Can He₄H₃¹⁰⁺ as a piece of the face-centred cubic lattice hold together at any size?

Nuclei 1–7, of charges 1, 2, 2, 2, 2, 1, 1, are fixed at (0,0,1), (0,1,0), (0,1,2), (1,0,0), (1,0,2), (1,1,1) and (2,2,1), in units of a/√2. An electron in ℝ³, at distances r₁, …, r₇ from them, has H = −½Δ − 1/r₁ − 2/r₂ − 2/r₃ − 2/r₄ − 2/r₅ − 1/r₆ − 1/r₇ in atomic units. Does its ground energy E(a), plus the nuclear repulsion, ever fall below He⁺'s −2? If the charges are multiplied by t, below which t* does some size fall under the scaled atom's −2t²?

Bounds are rounded outwards (lower ones down, upper ones up), with coefficients of −1/a² rounded up and sizes after "up to" rounded down. The gap comes from the printed bounds.

The point group C₂v makes the sites within {2–5} equivalent. The repulsion is u/a with u = 26/1 + 8/1.41 + 16/1.73 + 1/2, which with exact distances is between 41.3 and 41.4. So He₄H₃¹⁰⁺ can be bound only where B = a(−2 − E) exceeds u.

Large a. For any vector field F, ‖∇ψ + Fψ‖² ≥ 0 shows that E is above the least value of W = potential + ½div F − ½F². Take F radial, of size Z(1 − r²/(0.5a)²), within 0.5a of each nucleus Z, and zero elsewhere. There the other charges Z′, at distances xa, attract by at most Φ/a + Gr/a², with Φ = Σ Z′/x and G = Σ Z′/(x(x − 0.5)). So W ≥ −Z²/2 − Φ/a − Gr/a² + (Z²r²/2 − 2Zr)/(0.5a)². Minimizing over r leaves −Z²/2 − Φ/a − (2 + 0.25G/Z)²/(0.5a²). Outside, W is harmonic, and it jumps up on leaving a sphere, so it is no lower. With exact distances and Φ and G rounded up, E is above the least of these:
site 1: Φ = 9/1 + 1/2 ≈ 9.5 and G = 9/(1×0.5) + 1/(2×1.5) ≈ 18.34, giving −0.5 − 9.5/a − 86.8/a²;
site 2: Φ = 4/1 + 2/1.41 + 3/1.73 ≈ 7.15 and G = 4/(1×0.5) + 2/(1.41×0.914) + 3/(1.73×1.23) ≈ 10.96, giving −2 − 7.15/a − 22.8/a²;
site 6: Φ = 10/1 ≈ 10 and G = 10/(1×0.5) ≈ 20, giving −0.5 − 10/a − 98/a²;
site 7: Φ = 1/1 + 8/1.73 + 1/2 ≈ 6.12 and G = 1/(1×0.5) + 8/(1.73×1.23) + 1/(2×1.5) ≈ 6.09, giving −0.5 − 6.12/a − 24.9/a².

Small a. E rises with a (Lieb–Simon) from the united atom's −60.5, so B ≤ u up to a = 41.3/58.5 ≥ 0.7. Birman–Schwinger floors carry that on. They keep 2 shells of Sturmians a site, and overstate the attraction by giving all later shells the next one's strength, 1/3:
E(0.7) ≥ −15.4 covers a ≤ 41.3/13.4, so up to 3.
From 3 on, the large-a formula gives B ≤ 38.2 ≤ 41.3. So no size of this He₄H₃¹⁰⁺ is bound. With 1 shell the steps only get to 2.1. It takes one step with 2 shells (10 ms) and one step with 3 shells (20 ms).

Charges times t, at size a/t, have t² times the energy and t³ times the repulsion, so t* = sup B/u. (Below it the cluster beats one atom and bare nuclei, though it may still break up in other ways.) The floors below use 11 shells, or where starred Neumann bracketing with a sphere around each nucleus. Between rows E rises, and a²E lies above its chord, being a minimum of functions linear in a. That gives a ceiling on B throughout the stretch from the row before. The last column, from Gaussians, is uncertified.
a | E ≥ | B ≤ | B ≤, throughout | B ≈
0.25 | −28.35 | 6.59 | 7.09 | 6.58
0.5 | −18.18 | 8.09 | 8.09 | 8.08
0.75 | −13.50 | 8.63 | 8.63 | 8.62
1 | −10.80 | 8.80 | 8.80 | 8.79
1.25 | −9.025 | 8.79 | 8.82 | 8.77
1.5 | −7.781 | 8.68 | 8.79 | 8.65
2 | −6.161 | 8.33 | 8.68 | 8.27
2.5 | −5.200 | 8.00 | 8.33 | 7.85
3 | −4.633 | 7.90 | 8.01 | 7.53
4 | −4.109 | 8.44 | 8.45 | 7.25
5 | −3.912 | 9.56 | 9.56 | 7.18
6 | −3.786* | 10.72 | 10.72 | 7.16
7.5 | −3.353* | 10.15 | 10.72 | 7.15
10 | −2.936* | 9.36 | 10.21 | 7.15
Beyond 10, the large-a formula gives B ≤ 9.43. At a = 1 a Sturmian trial function has E ≤ −10.77, so B reaches 8.77. The ceiling 10.72 comes from 6 ≤ a ≤ 7.5, where B is really about 7.15, so most of the slack there is in the floors. So 8.77/41.4 ≤ t* ≤ 10.72/41.3, or t* is in [0.211, 0.260], a gap of 23% of the lower end.